Slowest relaxation of a stirred mixture of 3 species

N particles react by
2A ⇌ A + C, k = 3 forward, 1 back
2A ⇌ 2C, k = 9 forward, 1 back
A + B ⇌ A + C, k = 2 forward, 2 back
2B ⇌ B + C, k = 2 forward, 2 back
at rates k·nn′/N, or k·n(n − 1)/N for like reactants. Bound the master equation's least nonzero decay rate Δ, over all compositions, as N → ∞.

All bounds are rounded outwards (lower ones down, upper ones up). The percentage width comes from the printed bounds.

Write dp/dt = −Hp/N. Detailed balance holds at A:B:C = 1:3:3, so H is similar to a sum of positive terms hᵢⱼ, one for each pair of particles. Two particles: H = [[24,0,−1,−2], [0,2,−2,0], [−6,−2,3,0], [−18,0,0,2]] on AA,AB,AC,CC; H = [[4,−2], [−4,2]] on BB,BC. So a pair term has norm at most 25.78.

Upper bounds. The fractions obey a′ = −21a² + ac + 2c², b′ = −2ab + 2ac − 2b² + 2bc, c′ = 21a² + 2ab − 3ac + 2b² − 2bc − 2c². Near an equilibrium, linear observables are eigenfunctions up to an error of order 1/√N, so each nonzero eigenvalue x of the linearized dynamics is at least Δ. Its matrix is minus the Jacobian. For example, by composition A:B:C,
1:3:3 has [[39,0,−13], [0,8,−8], [−39,−8,21]]/7, x(7x² − 68x + 104) = 0, so Δ ≤ (34 − 2√107)/7 ≤ 1.9017.

Lower bounds. H² sums products of pair terms that coincide (≥ 0), share one particle (T) or are disjoint (R ≥ 0). If T + tR ≥ κH for n particles and some fixed t, averaging over the n-subsets of N particles gives T + tR(n − 3)/(N − 3) ≥ κH(N − 2)/(n − 2). For large N the left side is at most H², so Δ ≥ κ/(n − 2). For n = 3, κ is the least generalized eigenvalue away from the zero mode. On the class of connected states on which H acts:
AAA,AAB,AAC,ABB,ABC,ACC,BBB,BBC,BCC,CCC: H = [[72,0,−2,0,0,−2,0,0,0,0], [0,28,−4,0,−1,0,0,0,−2,0], [−18,−4,30,0,0,−2,0,0,0,−6], [0,0,0,8,−4,0,0,0,0,0], [0,−6,0,−8,7,−4,0,0,0,0], [−54,0,−6,0,−2,8,0,0,0,0], [0,0,0,0,0,0,12,−4,0,0], [0,0,0,0,0,0,−12,8,−4,0], [0,−18,0,0,0,0,0,−4,6,0], [0,0,−18,0,0,0,0,0,0,6]], T = [[3474,4,−138,0,4,−104,0,0,0,12], [36,208,−212,4,−8,12,0,8,−16,24], [−1242,−212,416,0,6,2,0,0,8,−60], [0,12,0,56,−38,16,0,0,0,0], [216,−48,36,−76,56,−40,0,0,0,0], [−2808,36,6,16,−20,114,0,0,0,0], [0,0,0,0,0,0,120,−56,16,0], [0,72,0,0,0,0,−168,80,−32,0], [0,−144,72,0,0,0,48,−32,24,0], [324,72,−180,0,0,0,0,0,0,24]], κ = −6.289
That proves nothing.

Lower bounds on Δ as n grows. Knabe's version uses only the n-particle gap ε and the pair term's norm, and the other columns are κ/(n − 2):
n | largest matrix | gap ε of H ≥ | Knabe (ε − 25.78)/(n − 2) | t = 0 | t = 1 | t = 100 | seconds
3 | 10 | 0.6353 | none | fails (≈ −6.3) | fails (≈ −6.3) | fails (≈ −6.3) | 0.01
4 | 15 | 1.517 | none | fails (≈ −2.9) | fails (≈ −2.5) | fails (≈ −0.39) | 0.01
5 | 21 | 2.547 | none | fails (≈ −1.6) | fails (≈ −1.1) | 1.71 | 0.01
7 | 36 | 5.202 | none | fails (≈ −0.67) | fails (≈ −0.030) | 1.851 | 0.02
10 | 66 | 10.9 | none | fails (≈ −0.24) | 0.645 | 1.878 | 0.03
15 | 136 | 23.95 | none | 0.0285 | 1.26 | 1.889 | 0.09
25 | 351 | 43.69 | 0.778 | 0.227 | 1.59 | 1.8951 | 0.6

So 1.8951 ≤ Δ ≤ 1.9017, a width of 0.35% of the upper bound. A worst state (uncertified) at n = 25, t = 100 has mean composition 15:43:42%, against 14:43:43% for the best equilibrium above.